Classical Heisenberg spins on the simple cubic lattice, with J₁, J₄ and J₅

The infinite simple cubic lattice consists of the integer points (x, y, z), with metric R² = x² + y² + z². Each site has a classical unit vector S in three dimensions, and H = Σ J Sᵢ·Sⱼ, counting each pair once, with couplings labelled by symmetry class.

class | R² | example | pairs per site
1 | 1 | (0,0,0) to (1,0,0) | 3
4 | 4 | (0,0,0) to (2,0,0) | 3
5 | 5 | (0,0,0) to (2,1,0) | 12

Bound the ground-state energy per site, E₀, for (J₁, J₄, J₅) = (−6, 2, 1), (−8, −6, 3), (4, 1, −1) and (12, −1, −1).

Decimal bounds are rounded outwards (lower ones down, upper ones up). Gaps come from the printed bounds.

The Luttinger–Tisza method relaxes |S| = 1 on every site to ⟨|S|²⟩ = 1 on average. The energy is then a quadratic form in Fourier modes, so E₀ ≥ min λ(k), where λ is Λ = ½ Σ J e^(ik·r), summed over the separations r. Here k·r = ux + vy + wz.
Λ = J₁(cos u + cos v + cos w) + J₄(cos 2u + cos 2v + cos 2w) + 2J₅(cos 2u cos v + cos 2u cos w + cos u cos 2v + cos u cos 2w + cos 2v cos w + cos v cos 2w)

Symmetric points of the zone give:
k₁ = (0°, 0°, 0°): 3J₁ + 3J₄ + 12J₅
k₂ = (180°, 0°, 0°): J₁ + 3J₄ + 4J₅
k₃ = (180°, 180°, 0°): 3J₄ − J₁ − 4J₅
k₄ = (180°, 180°, 180°): 3J₄ − 3J₁ − 12J₅

For (−6, 2, 1), in terms of each class's mean C = ⟨Sᵢ·Sⱼ⟩, the energy per site is E = −18C₁ + 6C₄ + 12C₅ ≥ −36. A squared sum of the spins a, b, c, … of a cluster is never negative, and averaging it over the cluster's symmetry images constrains these means. Brackets give the classes of its pairs. Elaborate squares can do better than simple ones, but are listed only where they match the best bound from λ.
On the straight row a (0,0,0), b (1,0,0), c (2,0,0) [ab, bc in class 1; ac in 4], L₁ = ⟨|a − b + c|²⟩ = 3 − 4C₁ + 2C₄ ≥ 0.
On the 7-site cluster a (0,0,−1), b (0,−1,0), c (0,0,0), d (1,0,0), e (2,0,0), f (0,1,0), g (0,0,1) [ac, bc, cd, cf, cg, de in 1; ab, ad, af, bd, bg, df, dg, fg in a further class 2, with R² = 2; ag, bf, ce in 4; ae, be, ef, eg in 5], L₂ = ⟨|a + b − c − d + e + f + g|²⟩ = 7 − 8C₁ + 2C₄ + 8C₅ ≥ 0. So E + 15 = (3/2)L₁ + (3/2)L₂ ≥ 0.
In floating point, λ = 0, 4, 8, 12 at the symmetric points. A numerical search suggests the line k = (q, q, q). Along it, with t = cos q, λ = 24t³ + 12t² − 30t − 6, which is least at t = 1/2. The least found is −15, at k = (60°, 60°, 60°).
Coplanar spins at azimuth k·r on the site at r, with k = (60°, 60°, 60°), all at polar angle 90° (as whenever none is given), have C = (1/2, −1/2, −1/4) and E = −15. So E₀ = −15. Relative to the size of the upper bound, the gaps were 140% (bonds) and 0 (squares). The lower bound used only ⟨|S|²⟩ = 1, so it holds for every mode. The uniform mode has eigenvalue 0, so at magnetization M, E ≥ −15 + 15M², and a field h ≥ 30, which adds −hM, saturates the spins.

For (−8, −6, 3), E = −24C₁ − 18C₄ + 36C₅ ≥ −78.
On the rectangle a (0,0,0), b (2,0,0), c (0,1,0), d (2,1,0) [ac, bd in 1; ab, cd in 4; ad, bc in 5], ⟨|a − b − c + d|²⟩ = 4 − 4C₁ − 4C₄ + 4C₅, so L₃ = 1 − C₁ − C₄ + C₅ ≥ 0.
On a (0,0,−1), b (0,−1,0), c (1,0,0), d (2,0,0), e (0,1,0), f (0,0,1) [cd in 1; ab, ac, ae, bc, bf, ce, cf, ef in 2; af, be in 4; ad, bd, de, df in 5], ⟨|a + b − c + 3d + e + f|²⟩ = 14 − 6C₁ + 4C₄ + 24C₅, so L₄ = 7 − 3C₁ + 2C₄ + 12C₅ ≥ 0. So E + 30 = (102/5)L₃ + (6/5)L₄ + (6/5)(1 + C₅) ≥ 0.
Here λ = −6, −14, −22, −30 at the symmetric points. The least found is −30, at k₄.
Collinear spins with k = (180°, 180°, 180°) have C = (−1, 1, −1) and E = −30. So E₀ = −30. The gaps were 160% (bonds) and 0 (squares).

For (4, 1, −1), E = 12C₁ + 3C₄ − 12C₅ ≥ −27.
On the sites of L₂, L₅ = ⟨|a + b + c − d − e + f + g|²⟩ = 7 + 8C₁ + 2C₄ − 8C₅ ≥ 0. So E + 21/2 = (3/2)L₅ ≥ 0.
Here λ = 3, 3, 3, 3 at the symmetric points. A numerical search suggests the line k = (q, q, q). Along it, with t = cos q, λ = −24t³ + 6t² + 24t − 3, which is least at t = −1/2. The least found is −21/2, at k = (120°, 120°, 120°).
Coplanar spins with k = (120°, 120°, 120°) have C = (−1/2, −1/2, 1/4) and E = −21/2. So E₀ = −21/2. The gaps were 157% (bonds) and 0 (squares).

For (12, −1, −1), E = 36C₁ − 3C₄ − 12C₅ ≥ −51.
On the sites of L₁, ⟨|a + 2b + c|²⟩ = 6 + 8C₁ + 2C₄, so L₆ = 3 + 4C₁ + C₄ ≥ 0.
On the sites of L₃, ⟨|a − b + c − d|²⟩ = 4 + 4C₁ − 4C₄ − 4C₅, so L₇ = 1 + C₁ − C₄ − C₅ ≥ 0. So E + 297/10 = (3/10)L₅ + 6L₆ + (48/5)L₇ ≥ 0.
Here λ = 21, 5, −11, −27 at the symmetric points. A numerical search suggests the line k = (180°, 180°, q). Along it, with t = cos q, λ = 6t² + 8t − 25, which is least at t = −2/3, where it is −83/3. The least found is −83/3, at k = (180°, 180°, 131.8°). A grid of N steps along each reciprocal period misses at most B(2π/N)²/8, where B sums bounds on Λ's second derivatives in those phases. With B = 108, the grids N = 8, 64, 8192 (refined only where needed, in interval arithmetic) have the least λ = −27.6569, −27.6604, −27.66667, and so prove E₀ ≥ −36.0, −27.80, −27.6667, in 0.8 s.
Coplanar spins with k = (180°, 180°, 131.8°) have C = (−0.888844, 0.629510, −0.518355) and E ≤ −27.6666. So −27.6667 ≤ E₀ ≤ −27.6666. The gaps were 84% (bonds), 7.3% (squares) and 0.00036% (Luttinger–Tisza, all from the grid and rounding).